Torsional levels of 1,1,2,2-tetrafluorodisilane

Let φ be the H–Si–Si–H dihedral angle of 1,1,2,2-tetrafluorodisilane (SMILES F[SiH](F)[SiH](F)F). In cm⁻¹, on 2π-periodic functions,

H = −F d²/dφ² + V, F = 0.427, V = 190 + 113 cos φ + 17 cos 2φ + 92 cos 3φ − 2 cos 4φ.

V was fitted to MP2/def2-TZVP energies along a relaxed scan (rms error 3 cm⁻¹), and F to the inverse reduced moment of inertia; the rounded numbers define H. Let E₀ < E₁ < … be the levels whose states are even in φ. Bound the ground level E₀ and the spacings above it, and find what they prove about the shape of 1,1,2,2-tetrafluorodisilane. All claims are about this model, not about experiment.

Bounds, including derived ones, the tabulated min U and any figure marked "at least", are rounded outwards (lower ones down, upper ones up). Percentages come from the printed numbers.

Between 0° and 180°, V peaks at 0° (410.0) and 115° (220.5). The well at 70° has V = 135.601 and V″ = 738.645, so its harmonic quantum is √(2·0.427·738.645) = 25.116 and its harmonic ground level 148.159. The well at 180° has V = 0.000 and V″ = 905.000, so its harmonic quantum is √(2·0.427·905.000) = 27.801 and its harmonic ground level 13.901.

For any S(φ), Barta's inequality with exp S gives E₀ ≥ min U, where U = V − 0.427(S″ + S′²). A cosine series S makes U a polynomial in cos φ, whose minimum is checked by Sturm's theorem.

S = −17.9 cos φ gives U ≈ 121.59 + 105.36 cos φ + 85.41 cos 2φ + 92.00 cos 3φ − 2.00 cos 4φ, with the minima 8.84 at 75° and 7.64 at 180°.

S = −18.558 cos φ + 3.361 cos 2φ gives a U with the minima 13.67355 at 106° and 13.66302 at 173°.

S = −17.756744 cos φ + 3.76828381 cos 2φ + 0.0915133 cos 3φ gives a U with the minima 13.666673 at 163° and 13.666673 at 175°.

cosines in S | best min U found | distance to the upper bound 13.666674, relative to the zero-point energy 13.7 | time
1 | 7.6 | 44% | 80 ms
2 | 13.6630 | 0.027% | 100 ms
3 | 13.666672 | 1.5×10⁻⁵% | 200 ms

Excited levels need another argument. Keep cos mφ for m ≤ M. Within the omitted waves H ≥ 0.427m², and only the first 4 of them couple back, so a finite matrix bounds every level from below. That floor passes E₃ only from m ≈ √(147.9/0.427) = 18.6. The upper ends are Ritz values, and the results after this table use M = 36. Rows that would repeat the one above are left out.

M | E₀ | E₃ | time
6 | [−20, 22] | [37, 187] | 6 ms
12 | [12.6, 14.0] | [86, 149] | 10 ms
18 | [13.6653, 13.6680] | [128, 148] | 10 ms
24 | [13.666672, 13.666675] | [147.854504, 147.854505] | 20 ms
30 | [13.666673, 13.666674] | [147.854504, 147.854505] | 30 ms

In this table Barta's bound with 3 cosines is passed at M = 30. The lowest harmonic level, 13.901, is too high by at least 0.23.

With E₁ in [66.3736, 66.3737], the spacing E₁ − E₀ is 52.706 to 52.708. The same truncation works in the other sector, where the bounds are subtracted before rounding. Among sin mφ, the lowest level is 26.850 to 26.851 above E₀. E₀ is about 206.8 below the lowest peak, at 115°.

Which levels belong to the well at 70°? A Ritz vector's residual, over the certified distance to the neighbouring levels, bounds the error in any probability (Davis–Kahan), here by 2×10⁻⁵. The weights from 0° to 115°, with its symmetric images, are:

level | energy | weight
E₀ | [13.666673, 13.666674] | ≤ 0.001
E₁ | [66.3736, 66.3737] | ≤ 0.001
E₂ | [114.8551, 114.8552] | ≤ 0.001
E₃ | [147.854504, 147.854505] | ≥ 0.999

So E₃ is the first of these levels to lie mostly in that range, and it is below the well's rim, 220.5. That conformer of 1,1,2,2-tetrafluorodisilane is 134.18 to 134.19 cm⁻¹ above the ground level. Against the well at 180°, the minima alone would say 135.60, and the harmonic levels 134.26.

Gaps and ratios use the printed bounds unless stated. Intermediate decimals and uncertified values are each rounded from full precision, but the harmonic levels and the differences between wells use the printed ones.